Three lower bounds compared for a cosine potential between two walls

(a) A particle on 0 < θ < π, with ψ = 0 at both ends, has H = −d²/dθ² + V with V = −(1/2) cos θ − (1/4) cos 2θ (ħ²/2m = 1). E₀ is its lowest energy. Bound E₀ by a solvable potential, by a factorization and by Temple's inequality.
(b) As in (a), with V = −2 cos θ − (1/4) cos 2θ.

Bounds are rounded outwards (lower ones down, upper ones up), and energy variances are rounded up. Gaps, percentages and ratios of misses come from the rounded numbers as printed.

(a) Writing ψ = f(θ) sin θ turns H into −∇² + V on f, where ∇²f = f″ + 2f′ cot θ, with weight sin²θ, and V gains the constant 1. With c = cos θ ∈ [−1, 1] and the constant 1 included, V = −c²/2 − c/2 + 5/4.

Without V, level n is n(n + 2). Since
  V − 1/4 = −c²/2 − c/2 + 1 = (1 − c)(c/2 + 1) ≥ 0
min–max gives E₀ ≥ 1/4.

For real W(θ), integrating ‖f′ + Wf‖² by parts gives H = A†A + U, with A = d/dθ + W and U = V + div W − W², where div W = W′ + 2W cot θ. As A†A ≥ 0, E₀ ≥ inf U, and a number lies under U if the difference can be written with no negative term. With W = ac sin θ, U = a²c⁴ + (−a² + 4a − 1/2)c² − c/2 + 5/4 − a, and inf U is largest near a = 0.251. For W = (c/4) sin θ,
  div W = c² − 1/4 and W² = c²/16 − c⁴/16
  U = c⁴/16 + 7c²/16 − c/2 + 1
  U − 5/6 = c⁴/16 + 7c²/16 − c/2 + 1/6 = (3/8)(c − 2/3)² + c⁴/16 + c²/16 ≥ 0
so E₀ ≥ 5/6 > 0.8333.

Let E₁ be the next level. Without V, level n is n(n + 2). Since
  V − 1/4 = −c²/2 − c/2 + 1 = (1 − c)(c/2 + 1) ≥ 0
min–max gives E₁ ≥ 3 + 1/4. If E₁ ≥ ρ, then (H − E₀)(H − ρ) ≥ 0, so a state of mean energy η < ρ and variance σ² gives Temple's bounds η − σ²/(ρ − η) ≤ E₀ ≤ η.

For f = 1 + c/4, (H − 1)f = −c³/8 − 5c²/8 + 5c/16 + 1/4. Averaging over the normalized measure, ⟨cⁿ⁺²⟩/⟨cⁿ⟩ = (n + 1)/(n + 4) and odd moments vanish, so ⟨c²⟩ = 1/4, ⟨c⁴⟩ = 1/8 and ⟨c⁶⟩ = 5/64. Then
  ‖f‖² = ⟨c²/16 + c/2 + 1⟩ = 1/64 + 1 = 65/64
  (f, (H − 1)f) = ⟨−c⁴/32 − 9c³/32 − 35c²/64 + 3c/8 + 1/4⟩ = −1/256 − 35/256 + 1/4 = 7/64
  ‖(H − 1)f‖² = ⟨c⁶/64 + 5c⁵/32 + 5c⁴/16 − 29c³/64 − 55c²/256 + 5c/32 + 1/16⟩ = 5/4096 + 5/128 − 55/1024 + 1/16 = 201/4096
so η = 1 + (7/64)/(65/64) = 72/65 and σ² = (201/4096)/(65/64) − (7/65)² < 0.0368. Thus E₀ ≥ 72/65 − 0.0368/(13/4 − 72/65) > 1.0905.

So 1.0905 ≤ E₀ ≤ 1.1077, a gap of 0.93% of the zero-point energy (1.85). Numerically (uncertified) E₀ ≈ 1.10070. On the same scale the lower bounds 0.2500, 0.8333 and 1.0905 miss it by 46%, 14% and 0.55%, and the upper by 0.38%. Here Temple's inequality comes 0.2674/0.0102 ≈ 26 times closer than the factorization.

(b) With c = cos θ ∈ [−1, 1] and the constant 1 included, V = −c²/2 − 2c + 5/4.

Without V, level n is n(n + 2). Since
  V + 5/4 = −c²/2 − 2c + 5/2 = (1 − c)(c/2 + 5/2) ≥ 0
min–max gives E₀ ≥ −5/4.

With W = a sin θ, U = (a² − 1/2)c² + (3a − 2)c + 5/4 − a², and inf U is largest near a = 0.667. For W = (2/3) sin θ,
  div W = 2c and W² = 4/9 − 4c²/9
  U = 29/36 − c²/18
  U − 3/4 = 1/18 − c²/18 = (1/18)(1 − c²) ≥ 0
so E₀ ≥ 3/4 = 0.75.

Without V, level n is n(n + 2). Since
  V + 5/4 = −c²/2 − 2c + 5/2 = (1 − c)(c/2 + 5/2) ≥ 0
min–max gives E₁ ≥ 3 − 5/4 = 7/4.

For f = 1 + 7c/10 + c²/5, (H − 1)f = −c⁴/10 − 3c³/4 − c²/4 + 11c/40 − 3/20. Averaging over the normalized measure, ⟨cⁿ⁺²⟩/⟨cⁿ⟩ = (n + 1)/(n + 4) and odd moments vanish, so ⟨c²⟩ = 1/4, ⟨c⁴⟩ = 1/8, ⟨c⁶⟩ = 5/64 and ⟨c⁸⟩ = 7/128. Then
  ‖f‖² = ⟨c⁴/25 + 7c³/25 + 89c²/100 + 7c/5 + 1⟩ = 1/200 + 89/400 + 1 = 491/400
  (f, (H − 1)f) = ⟨−c⁶/50 − 11c⁵/50 − 27c⁴/40 − 87c³/100 − 7c²/80 + 17c/100 − 3/20⟩ = −1/640 − 27/320 − 7/320 − 3/20 = −33/128
  ‖(H − 1)f‖² = ⟨c⁸/100 + 3c⁷/20 + 49c⁶/80 + 8c⁵/25 − 8c⁴/25 + 7c³/80 + 241c²/1600 − 33c/400 + 9/400⟩ = 7/12800 + 49/1024 − 1/25 + 241/6400 + 9/400 = 351/5120
so η = 1 + (−33/128)/(491/400) = 3103/3928 and σ² = (351/5120)/(491/400) − (825/3928)² < 0.0118. Thus E₀ ≥ 3103/3928 − 0.0118/(7/4 − 3103/3928) > 0.7776.

So 0.7776 ≤ E₀ ≤ 0.7900, a gap of 0.41% of the zero-point energy (3.04). Numerically (uncertified) E₀ ≈ 0.78885. On the same scale the lower bounds −1.2500, 0.7500 and 0.7776 miss it by 67%, 1.3% and 0.37%, and the upper by 0.038%. Here Temple's inequality comes 0.03885/0.01125 ≈ 3.5 times closer than the factorization.